A particle in a polyiamond of 18 triangles

·· ▲A ·· ▲B ·· ▲C
▲D ▼E ▲F ▼G ▲H ▼I
·· ▲J ▼K ▲L ▼M ▲N
▲O ▼P ·· ▼Q ▲R ··

These equilateral triangles of side 1 are joined along their common edges. Bound the lowest eigenvalue λ₁ of the continuum −∇² with hard walls. Then enclose the next levels.

Bounds are rounded outwards (lower ones down, upper ones up), and the tabulated levels μ are rounded down. Gaps and ratios come from the printed bounds.

The area is 9√3/2, so Faber–Krahn gives λ₁ ≥ 2.331. Along the three lattice directions, chord lengths ℓ are at most (4, 4, 3) in F and K; (4, 3, 3) in G and L; (3, 3, 3) in H and M. Each chord costs at least π²/ℓ², |∇ψ|² is 2/3 of the three squared derivatives' sum, and no triangle, listed or not, has a smaller Σ1/ℓ² than the first, so λ₁ ≥ (2π²/3)(1/16 + 1/16 + 1/9) ≥ 1.553.

Crouzeix–Raviart functions are linear on each triangle and match only at edge midpoints. Their lowest level μ obeys μu = 16u − 4s, where s sums u over the other edges of an edge's two triangles. By Collatz–Wielandt, the largest s/u for any positive u on the 18 inner edges bounds μ from below:

edge | u | s | s/u ≤
AE | 32 | 32 + 74 = 106 | 3.313
BG | 52 | 90 + 82 = 172 | 3.308
CI | 16 | 53 | 3.313
DE | 32 | 32 + 74 = 106 | 3.313
EF | 74 | 32 + 32 + 90 + 93 = 247 | 3.338
FG | 90 | 52 + 74 + 93 + 82 = 301 | 3.345
FK | 93 | 74 + 90 + 60 + 87 = 311 | 3.345
GH | 82 | 52 + 90 + 53 + 79 = 274 | 3.342
HI | 53 | 16 + 82 + 79 = 177 | 3.340
HM | 79 | 82 + 53 + 81 + 48 = 264 | 3.342
JK | 60 | 93 + 20 + 87 = 200 | 3.334
JP | 20 | 60 + 6 = 66 | 3.300
KL | 87 | 93 + 60 + 81 + 56 = 290 | 3.334
LM | 81 | 79 + 87 + 56 + 48 = 270 | 3.334
LQ | 56 | 87 + 81 + 17 = 185 | 3.304
MN | 48 | 79 + 81 = 160 | 3.334
OP | 6 | 20 | 3.334
QR | 17 | 56 | 3.295

So μ ≥ 16 − 4×301/90 = 118/45, from FG. Liu's bound 1/λ₁ ≤ 1/μ + (0.1893h)² allows for what such functions miss on triangles of side h. With h = 1 it gives λ₁ ≥ 2.396. From above, take a continuous piecewise linear ψ with these values on the lattice with h = 1/2, where dots lie on the wall:

         ·       ·       ·
       ·   ·   ·   ·   ·   ·
     ·   2   ·   5   ·   1   ·
   ·   2   6  11  11   5   ·
 ·   ·   ·  11  15  11   ·
       ·   5  11  11   5   ·
     ·   1   ·   5   ·   ·   ·
   ·   0   ·   ·   1   ·
 ·   ·   ·       ·   ·   ·

With Σψ² = 1123 and Σψψ′ = 2441 over neighbouring pairs, λ₁ ≤ 32(3369 − 2441)/(3369 + 2441) ≤ 5.112. On finer meshes, the same two methods give:

h | edges | μ | lower | upper | gap/upper | time
1/2 | 90 | 3.4804 | 3.375 | 5.103 | 34% | 6 ms
1/4 | 396 | 3.849 | 3.816 | 4.455 | 14% | 10 ms
1/8 | 1656 | 4.005 | 3.996 | 4.248 | 5.9% | 30 ms
1/16 | 6768 | 4.07138 | 4.069 | 4.172 | 2.5% | 0.3 s (also bounding λ₂ to λ₉)

The finest mesh also proves λ₂ ≥ ρ = 9.36. For a normalized trial state u of energy Λ < ρ and a field σ with div σ = −Λu, let η² = ∫|σ − ∇u|². Lehmann–Goerisch gives 1/λ₁ ≤ 1/Λ + ρη²/(Λ²(ρ − Λ)).

degree | triangles | η² | lower | upper Λ | gap/upper | time
2 | 72 | 0.194 | 3.92 | 4.253 | 7.8% | 9 ms
4 | 72 | 0.051 | 4.061 | 4.151 | 2.2% | 10 ms
2 | 200, graded | 0.0274 | 4.095 | 4.144 | 1.2% | 10 ms
4 | 328, graded | 0.00024 | 4.11951 | 4.11994 | 0.010% | 40 ms

With λ₆ ≥ 17.2 and five trial states of degree 4, the matrix form of the same bound gives:

level | Liu, h = 1/16 | lower | upper | upper over λ₁'s
2 | 9.368 | 9.4815 | 9.4839 | 2.30
3 | 9.925 | 10.0463 | 10.0491 | 2.44
4 | 13.86 | 13.9669 | 13.9707 | 3.39
5 | 15.63 | 15.7292 | 15.7353 | 3.82